Temple's bound for an excited level of H₈⁷⁺ as a piece of the honeycomb lattice

Nuclei 1–8, each of charge 1, are fixed in the xy plane at (0,0), (0,2), (0,4), (2,0), (2,2), (2,4), (3,1) and (3,3), with x in units of 1 and y in units of √3. An electron in ℝ³, at distances r₁, …, r₈ from them, has H = −½Δ − 1/r₁ − … − 1/r₈ in atomic units. We enclose the lowest level E that transforms like y under C₂v, about the centroid, from a trial function's mean ⟨H⟩ and variance σ².

Bounds are rounded outwards (lower ones down, upper ones up), and gaps come from the printed numbers. Each basis's ⟨H⟩ and Eckart's numerator are rounded up, and ρ and Eckart's denominator down.

The point group C₂v makes the sites within {1,3}, {4,6} and {7,8} equivalent. The distances, which the sums use unrounded, are
site | to 1 | to 2 | to 3 | to 4 | to 5 | to 6 | to 7 | to 8 | others' charge/distance, summed
1 | 0 | 3.46 | 6.93 | 2 | 4 | 7.21 | 3.46 | 6 | 1.78
2 | 3.46 | 0 | 3.46 | 4 | 2 | 4 | 3.46 | 3.46 | 2.15
4 | 2 | 4 | 7.21 | 0 | 3.46 | 6.93 | 2 | 5.29 | 2.01
5 | 4 | 2 | 4 | 3.46 | 0 | 3.46 | 2 | 2 | 2.58
7 | 3.46 | 3.46 | 6 | 2 | 2 | 5.29 | 0 | 3.46 | 2.22

All trial functions below have E's symmetry. If ρ is at most the next level of that symmetry, then ⟨(H−E)(H−ρ)⟩ ≥ 0, so E ≥ ⟨H⟩ − σ²/(ρ − ⟨H⟩) once ⟨H⟩ < ρ. Birman–Schwinger with N Sturmian shells on each of the 8 sites and a bounded tail certifies these floors under the first three such levels:
N | lowest | second | third | time
2 | −5.60 | −5.56 | −5.53 | 30 ms
4 | −3.30 | −3.09 | −2.94 | 30 ms
6 | −2.90 | −2.56 | −2.30 | 90 ms
8 | −2.80 | −2.41 | −2.14 | 0.2 s
12 | −2.764 | −2.349 | −2.076 | 3.4 s
So take ρ = −2.35.

As a first trial function u, add up
2e^(−0.6rᵢ²) + 2e^(−4rᵢ²) for i = 1, and its negative for i = 3;
7e^(−0.6rᵢ²) + 4e^(−4rᵢ²) for i = 4, and its negative for i = 6;
e^(−0.12rᵢ²) + 10e^(−0.6rᵢ²) + 5e^(−4rᵢ²) for i = 7, and its negative for i = 8.
With T = −½Δ and V = T − H, normalized u has ⟨T⟩ = 0.751, ⟨V⟩ = 3.419, ‖Tu‖² = 1.527, 2⟨Tu,Vu⟩ = 7.012 and ⟨V²⟩ = 13.032. So ⟨H⟩ is in [−2.669, −2.668] and σ² = ‖Hu‖² − ⟨H⟩² ≈ 1.527 − 7.012 + 13.032 − 7.118, from unrounded integrals, is at most 0.429, which gives E ≥ −2.669 − 0.429/0.318 ≥ −4.02.

Now give each site Gaussians with exponents 0.012×2.5ʲ, j = 0–32 for s, 0–16 for p, 0–7 for d and 2–5 for f, and keep their combinations of that symmetry; the interval integrals take 39 s. Temple uses the Ritz vector, and Lehmann's bound is Temple's maximized over the basis, which grows in j or in angular momentum, whichever gives the smaller σ². The split is the percentage of σ² within 0.1 of a site, from 0.1 to 1, and beyond 1 (uncertified).
basis | size | ⟨H⟩ | σ² ≤ | split | Temple | Lehmann | its gap/(−E)
s, j≤4 | 15 | −2.630 | 0.522 | 32/50/18 | −4.50 | −4.39 | 64%
s, j≤7 | 24 | −2.682 | 0.333 | 66/19/15 | −3.69 | −3.59 | 33%
s, j≤11 | 36 | −2.684 | 0.128 | 38/23/39 | −3.07 | −3.06 | 14%
sp, j≤11 | 132 | −2.753 | 0.0486 | 87/4/9 | −2.88 | −2.87 | 4.2%
sp, j≤16 | 187 | −2.7535 | 0.0107 | 43/14/43 | −2.781 | −2.777 | 0.85%
spd, j≤16 | 275 | −2.7553 | 0.00487 | 90/2/8 | −2.768 | −2.767 | 0.42%
spd, j≤21 | 290 | −2.75531 | 0.000955 | 49/13/38 | −2.7577 | −2.7574 | 0.076%
spdf, j≤21 | 354 | −2.75538 | 0.000488 | 92/2/6 | −2.7566 | −2.7566 | 0.044%
spdf, j≤26 | 369 | −2.755389 | 8.56×10⁻⁵ | 54/13/33 | −2.75561 | −2.75559 | 0.0073%
spdf, j≤32 | 387 | −2.7553895 | 4.32×10⁻⁵ | 9/25/66 | −2.755497 | −2.755483 | 0.0034%
In the last row Temple's bound is 4.32×10⁻⁵/0.405 ≈ 0.00011 under ⟨H⟩, and beats the Sturmian floor −2.764.

Raising the top exponent from 2.7×10⁶ to 2.7×10⁸ divides σ² by 5.7 and lifts Temple's bound by 0.00099, while the unrounded ⟨H⟩ moves by less than 10⁻⁹. A missing cusp costs variance in proportion to (charge × ψ)² at the site. The best ψ has |ψ| = 0.11 at {1,3}, |ψ| < 0.0001 at {2}, |ψ| = 0.26 at {4,6}, |ψ| < 0.0001 at {5} and |ψ| = 0.35 at {7,8}, which, counting every site, predicts shares of 6%, <1%, 33%, <1% and 61%; within 0.1 of the sites, the row spdf, j≤21 has 6%, <1%, 33%, <1% and 61%.

Leaving out some of the 387 functions moves the two unrounded bounds as follows:
left out | ⟨H⟩ rises by | Lehmann falls by
j>11 | 5.5×10⁻⁶ | 0.094
exponents up to 0.03 | 2.7×10⁻⁸ | 5.1×10⁻⁷
p | 0.0023 | 0.026
d | 0.00030 | 0.0035
f | 7.3×10⁻⁵ | 0.00082
those on {1,3} | 0.0027 | 0.0026
those on {2} | 2.9×10⁻⁵ | 0.00046
those on {4,6} | 0.013 | 0.031
those on {5} | 0.00034 | 0.0047
those on {7,8} | 0.026 | 0.026

The second level's floor from N = 4, −3.09, is under E itself and can't serve as ρ. With ρ = −2.56 from N = 6, Temple's last gap would be 0.00022 in place of 0.00011. Lehmann's method with two levels under ρ = −2.08 gives E ≥ −2.755446. Its floor for the second level of this symmetry, with the second Ritz value, puts that level in [−2.33385, −2.33372], which is [0.42153, 0.42173] above E. By Eckart's inequality, at most (⟨H⟩ − E)/(ρ − E) ≤ 5.7×10⁻⁵/0.405 ≤ 0.00015 of the last Ritz vector's squared norm lies outside the true state. Altogether −2.755446 ≤ E ≤ −2.7553895.